Ising chain, with J₁, J₂, J₃, K, L and h

An infinite chain has spins σ = ±1. The energy is the sum over i of w = J₁σᵢ₋₁σᵢ + J₂σᵢ₋₂σᵢ + J₃σᵢ₋₃σᵢ + Kσᵢ₋₃σᵢ₋₂σᵢ₋₁σᵢ + Lσᵢ₋₄σᵢ₋₂σᵢ − hσᵢ. Bound the least energy per site, E₀, over all sequences, for (J₁, J₂, J₃, K, L, h) = (−1, −2, 1, 1, 2, 1), (−6, 3, 3, 3, 1, 5) and (−6, 8, 7, 5, 3, 20).

A sequence is a walk v → v′ on 16 states, the last four symbols, and w(x) is the cost of appending x. For any function u, u(v′) − u(v) telescopes, so E₀ ≥ min [w + u(v′) − u(v)] over all steps. Any cycle's mean cost is an upper bound, and the best u reaches the minimum mean cycle.

For (−1, −2, 1, 1, 2, 1), no step is cheaper than appending + to −−++, so E₀ ≥ −1 − 2 − 1 − 1 − 2 − 1 = −8. Howard's policy iteration chooses one step p from each state, at first the cheapest. It keeps the best cycle, reroutes the states that miss it, and solves u(v) = w − (cycle mean) + u(v′) along p. The next round takes the steps of least w + u(v′). The table gives each round's p, after rerouting, and its u.

v | w(+) | w(−) | p₁ | u₁ | p₂ | u₂
++++ | 0 | 0 | − | 8 | − | 20/3
+++− | 0 | 0 | − | 6 | − | 4
++−+ | −2 | 2 | − | 6 | + | 14/3
++−− | 2 | −2 | − | 4 | − | 4/3
+−++ | −4 | 4 | + | 4 | + | 4
+−+− | 0 | 0 | − | 2 | − | 0
+−−+ | −2 | 2 | − | 4 | + | 2/3
+−−− | −2 | 2 | − | 4 | + | 2/3
−+++ | −4 | 4 | + | 6 | + | 16/3
−++− | −4 | 4 | + | 4 | + | 10/3
−+−+ | 2 | −2 | − | 2 | − | 2/3
−+−− | 6 | −6 | − | 0 | − | −8/3
−−++ | −8 | 8 | + | 0 | + | 0
−−+− | −4 | 4 | + | 0 | + | −2/3
−−−+ | 2 | −2 | − | 0 | − | 0
−−−− | 2 | −2 | − | 0 | + | 14/3

Gaps are relative to the full range of the energy per site, from the minimum to the maximum mean cycle, 20/3.
Round 1: repeating (−) gives E₀ ≤ −2. A worst step, +−−+ → −−++, gives E₀ ≥ −2 − 4 = −6, a gap of 60%.
Round 2: repeating (−−+−+−) gives E₀ ≤ −8/3. Take u = u₂. Then no excess Δ = w + u(v′) − u(v) + 8/3 is negative:

v | u | Δ(+) | Δ(−)
++++ | 20/3 | 8/3 | 0
+++− | 4 | 10/3 | 0
++−+ | 14/3 | 0 | 0
++−− | 4/3 | 4 | 0
+−++ | 4 | 0 | 6
+−+− | 0 | 10/3 | 0
+−−+ | 2/3 | 0 | 10/3
+−−− | 2/3 | 0 | 26/3
−+++ | 16/3 | 0 | 16/3
−++− | 10/3 | 0 | 14/3
−+−+ | 2/3 | 8 | 0
−+−− | −8/3 | 12 | 0
−−++ | 0 | 0 | 14
−−+− | −2/3 | 0 | 14/3
−−−+ | 0 | 14/3 | 0
−−−− | 14/3 | 0 | 2/3

Δ vanishes along +−−− → −−−+ → −−+− → −+−+ → +−+− → −+−− → +−−−, which repeats (+−+−−−), so E₀ = (J₂ + h − J₁ − J₃ − K − 3L)/3 = −8/3. No other cycle ties. A cheapest fault, …(+−+−−−) +−+−+−−− (+−+−−−)…, pays 10/3 on +−+− → −+−+. Now vary J₂ alone. As E₀ is concave, certificates at the crossings and limits (not shown) prove the whole table.

a ground state | E₀ | range
(−) | J₂ | J₂ ≤ −3
(+−+−−−) | (J₂ − 6)/3 | −3 ≤ J₂ ≤ −1
(++++−−) | (−8 − J₂)/3 | −1 ≤ J₂ ≤ 5/2
(+++−−) | (−10 − 3J₂)/5 | 5/2 ≤ J₂ ≤ 15/2
(++−−) | 1 − J₂ | J₂ ≥ 15/2

For (−6, 3, 3, 3, 1, 5), no step is cheaper than appending + to ++−+, so E₀ ≥ −6 − 3 + 3 − 3 − 1 − 5 = −15.

v | w(+) | w(−) | p₁ | u₁ | p₂ | u₂ | p₃ | u₃ | p₄ | u₄
++++ | −1 | 1 | + | 0 | − | 6/5 | − | 0 | − | 8
+++− | 5 | −5 | − | −42 | − | −12/5 | − | −54/7 | − | 0
++−+ | −15 | 15 | + | −28 | + | 14/5 | + | −76/7 | + | −4
++−− | 3 | −3 | − | −38 | − | 0 | − | −66/7 | − | −2
+−++ | −13 | 13 | + | −14 | − | 76/5 | + | −18/7 | + | 4
+−+− | 5 | −5 | − | −44 | − | −22/5 | − | −68/7 | − | −2
+−−+ | −15 | 15 | + | −30 | + | 24/5 | + | −90/7 | + | −6
+−−− | −9 | 9 | + | −36 | + | 2/5 | + | −92/7 | + | −6
−+++ | −3 | 3 | + | −2 | − | 16/5 | + | 26/7 | − | 10
−++− | 3 | −3 | − | −40 | − | −2/5 | − | −40/7 | − | 2
−+−+ | −13 | 13 | + | −26 | − | 56/5 | + | −62/7 | + | −2
−+−− | 5 | −5 | − | −40 | − | −2 | − | −80/7 | − | −4
−−++ | −15 | 15 | + | −16 | − | 86/5 | + | −32/7 | + | 2
−−+− | 3 | −3 | − | −42 | − | −12/5 | − | −54/7 | − | 0
−−−+ | −13 | 13 | + | −28 | + | 34/5 | + | −76/7 | + | −4
−−−− | −7 | 7 | + | −34 | + | 12/5 | + | −78/7 | + | −4

Gaps are relative to the full range, 16.
Round 1: repeating (+) gives E₀ ≤ −1. The worst step, ++++ → +++−, gives E₀ ≥ 1 − 42 = −41, a gap of 250%.
Round 2: repeating (−++−−) gives E₀ ≤ −13/5. The worst step, −−++ → −+++, gives E₀ ≥ −15 + 16/5 − 86/5 = −29, a gap of 165%.
Round 3: repeating (−−−++++) gives E₀ ≤ −47/7. The worst step, −+++ → +++−, gives E₀ ≥ 3 − 54/7 − 26/7 = −59/7, a gap of 11%.
Round 4: repeating (−−+++−) gives E₀ ≤ −7. Take u = u₄. Then no excess Δ = w + u(v′) − u(v) + 7 is negative:

v | u | Δ(+) | Δ(−)
++++ | 8 | 6 | 0
+++− | 0 | 8 | 0
++−+ | −4 | 0 | 24
++−− | −2 | 6 | 0
+−++ | 4 | 0 | 18
+−+− | −2 | 12 | 0
+−−+ | −6 | 0 | 28
+−−− | −6 | 0 | 18
−+++ | 10 | 2 | 0
−++− | 2 | 4 | 0
−+−+ | −2 | 0 | 20
−+−− | −4 | 10 | 0
−−++ | 2 | 0 | 22
−−+− | 0 | 8 | 0
−−−+ | −4 | 0 | 24
−−−− | −4 | 0 | 14

Δ vanishes along +−−− → −−−+ → −−++ → −+++ → +++− → ++−− → +−−−, which repeats (+++−−−), so E₀ = (J₁ − J₂ − 3J₃ − K)/3 = −7. No other cycle ties. A cheapest fault, …(+++−−−) ++++−−− (+++−−−)…, pays 2 on −+++ → ++++. Now vary h ≥ 0 alone.

a ground state | E₀ | range
(+++−−−) | −7 | 0 ≤ h ≤ 7
(++++−−−) | (−42 − h)/7 | 7 ≤ h ≤ 35/4
(++++−) | (−10 − 3h)/5 | 35/4 ≤ h ≤ 15
(+) | 4 − h | h ≥ 15

For (−6, 8, 7, 5, 3, 20), no step is cheaper than appending + to +−−+, so E₀ ≥ −6 − 8 − 7 + 5 − 3 − 20 = −39.

v | w(+) | w(−) | p₁ | u₁ | p₂ | u₂ | p₃ | u₃ | p₄ | u₄
++++ | −3 | 3 | + | 0 | − | 49/3 | − | 0 | − | 0
+++− | −1 | 1 | + | −60 | − | 0 | − | −18 | − | −18
++−+ | −35 | 35 | + | −62 | + | 74/3 | + | −26 | + | −26
++−− | −13 | 13 | + | −82 | − | −43/3 | + | −34 | + | −34
+−++ | −27 | 27 | + | −30 | − | 139/3 | + | −6 | + | −6
+−+− | −5 | 5 | + | −58 | − | −2 | − | −10 | − | −10
+−−+ | −39 | 39 | + | −72 | + | −23 | + | −36 | + | −36
+−−− | −37 | 37 | + | −100 | + | −122/3 | + | −52 | + | −52
−+++ | −9 | 9 | + | −6 | − | 67/3 | + | 6 | + | 6
−++− | −7 | 7 | + | −66 | − | 6 | − | −12 | + | −18
−+−+ | −29 | 29 | + | −56 | + | 92/3 | + | −20 | + | −20
−+−− | −7 | 7 | + | −76 | − | −61/3 | − | −30 | − | −30
−−++ | −33 | 33 | + | −36 | + | 8/3 | + | −12 | + | −12
−−+− | −11 | 11 | + | −64 | + | 33 | − | −4 | + | −16
−−−+ | −33 | 33 | + | −66 | + | −17 | + | −30 | + | −30
−−−− | −31 | 31 | + | −94 | + | −104/3 | + | −46 | + | −46

Gaps are relative to the full range, 46.
Round 1: repeating (+) gives E₀ ≤ −3. The worst step, ++++ → +++−, gives E₀ ≥ 3 − 60 = −57, a gap of 117%.
Round 2: repeating (−−+++−) gives E₀ ≤ −40/3. The worst step, +−++ → −+++, gives E₀ ≥ −27 + 67/3 − 139/3 = −51, a gap of 82%.
Round 3: repeating (−−++++) gives E₀ ≤ −15. The worst step, −−+− → −+−+, gives E₀ ≥ −11 − 20 + 4 = −27, a gap of 26%.
Round 4: repeating (−−++++) gives E₀ ≤ −15. Take u = u₄. Then no excess Δ = w + u(v′) − u(v) + 15 is negative:

v | u | Δ(+) | Δ(−)
++++ | 0 | 12 | 0
+++− | −18 | 6 | 0
++−+ | −26 | 0 | 66
++−− | −34 | 0 | 10
+−++ | −6 | 0 | 30
+−+− | −10 | 0 | 0
+−−+ | −36 | 0 | 74
+−−− | −52 | 0 | 58
−+++ | 6 | 0 | 0
−++− | −18 | 0 | 6
−+−+ | −20 | 0 | 54
−+−− | −30 | 2 | 0
−−++ | −12 | 0 | 42
−−+− | −16 | 0 | 12
−−−+ | −30 | 0 | 62
−−−− | −46 | 0 | 46

Δ vanishes along ++−− → +−−+ → −−++ → −+++ → +++− → ++−−, which repeats (+++−−), so E₀ = (J₁ − 3J₂ − 3J₃ + K − 3L − h)/5 = −15. Other cycles, such as (++++−−), have no excess either. In all, 7 steps on 6 states lie on such cycles. The largest eigenvalue of their adjacency matrix is the root 1.1347 of x⁶ − x − 1, whose logarithm, 0.126, is the residual entropy per site. Now vary J₂ alone.

a ground state | E₀ | range
(+) | J₂ − 11 | J₂ ≤ −11/2
(++++−) | (J₂ − 77)/5 | −11/2 ≤ J₂ ≤ 23/4
(++++−−) | (−37 − J₂)/3 | 23/4 ≤ J₂ ≤ 8
(+++−−) | (−51 − 3J₂)/5 | 8 ≤ J₂ ≤ 38
(++−−) | 5 − J₂ | J₂ ≥ 38